Two strictly correlated electrons in a dot of 10 squares

In the continuous plane, the density ρ is constant on unit squares, listed with their lowest corners: A (0,0) 0.3, B (1,0) 0.1, C (2,0) 0.15, D (0,1) 0.15, E (1,1) 0.1, F (2,1) 0.35, G (0,2) 0.3, H (2,2) 0.25, J (3,2) 0.1, K (1,3) 0.2. Pairs at distance d repel with w = 1/d. V is the least mean repulsion of any plan, a joint distribution of the 2 positions with density ρ.

Bounds on V are rounded outwards (lower ones down, upper ones up). Gaps come from the printed numbers.

With ∫rρ = (3.2, 3.5) and ∫r²ρ ≈ 15.33, the mean d² of a pair is at most about 2(15.33 − 22.49/2) = 8.17, which would need a fixed centre of mass. As w is falling and convex in d², V ≥ 0.349.

A plan on cell centres becomes a continuous one, with the same distances, when all particles slide together across their cells. This one gives V ≤ 0.398:
probability | cells | d² | repulsion, rounded
0.05 | AF | 5 | 0.447
0.25 | AH | 8 | 0.354
0.1 | BK | 9 | 0.333
0.1 | CG | 8 | 0.354
0.05 | CK | 10 | 0.316
0.1 | DF | 4 | 0.500
0.05 | DJ | 10 | 0.316
0.05 | EJ | 5 | 0.447
0.05 | EK | 4 | 0.500
0.2 | FG | 5 | 0.447

For a lower bound, take any plan and round each coordinate up or down at random, independently and without bias, to a mesh of spacing h. That adds a variance of h²/6 on average, so if w″ ≤ κ the repulsion rises by at most κh²/6 for each pair and axis, or κh²/3 in all. Lowering 1/d to (3c² − d²)/(2c³) for d < c makes κ = 2/c³. Whatever the plan, each cell's weight goes equally to its corners, giving node occupations m. So for any potential u on the nodes, the rounded plan costs at least the mesh bound, Σmu + min(repulsion − Σu), minimized over all their configurations. For h = 1 and c = 2.8, with an optimal u rounded:
y = 0, x = 0, 1, 2, 3: m = 0.075, 0.1, 0.0625, 0.0375; u = 0.036, 0.075, 0.084, 0.046
y = 1, x = 0, 1, 2, 3: m = 0.1125, 0.1625, 0.175, 0.125; u = 0.081, 0.173, 0.19, 0.114
y = 2, x = 0, 1, 2, 3, 4: m = 0.1125, 0.1375, 0.175, 0.175, 0.025; u = 0.098, 0.196, 0.213, 0.131, 0.033
y = 3, x = 0, 1, 2, 3, 4: m = 0.075, 0.125, 0.1125, 0.0875, 0.025; u = 0.059, 0.127, 0.137, 0.076, 0
y = 4, x = 1, 2: m = 0.05, 0.05; u = 0.022, 0.039
Rounded down, Σmu is 0.2463 and the minimum is 0.1039, with particles at (1, 2) and (2, 2).

Finer meshes, with upper bounds from sliding plans across cells of side h (the best of which stands for V in gap/V), give
h | nodes | c | mesh bound | κh²/3, rounded up | V ≥ | V ≤ | gap/V | time
1 | 20 | 2.8 | 0.350 | 0.031 | 0.319 | 0.398 | 21% | 0.02 s
1/2 | 60 | 2.6 | 0.3643 | 0.0095 | 0.3548 | 0.3799 | 6.7% | 0.02 s
1/3 | 120 | 2.6 | 0.3664 | 0.0043 | 0.3621 | 0.3755 | 3.6% | 0.05 s
1/4 | 200 | 2.5 | 0.3690 | 0.0027 | 0.3663 | 0.3745 | 2.2% | 0.1 s
1/6 | 420 | 2.5 | 0.3695 | 0.0012 | 0.3683 | 0.3735 | 1.4% | 0.3 s
1/8 | 720 | 2.5 | 0.3696 | 0.0007 | 0.3689 | 0.3733 | 1.2% | 0.9 s

Averages over the finest plan (uncertified):
one electron in | its partner's position | distance
A, around (0.5, 0.5) | (2.4, 2.3) | 2.7
B, around (1.5, 0.5) | (1.7, 3.3) | 2.9
C, around (2.5, 0.5) | (0.9, 2.7) | 2.7
D, around (0.5, 1.5) | (3.0, 2.1) | 2.7
E, around (1.5, 1.5) | (2.3, 2.8) | 2.6
F, around (2.5, 1.5) | (0.3, 2.0) | 2.6
G, around (0.5, 2.5) | (2.6, 1.0) | 2.6
H, around (2.5, 2.5) | (0.6, 0.6) | 2.8
J, around (3.5, 2.5) | (1.0, 1.5) | 2.8
K, around (1.5, 3.5) | (1.7, 0.8) | 2.8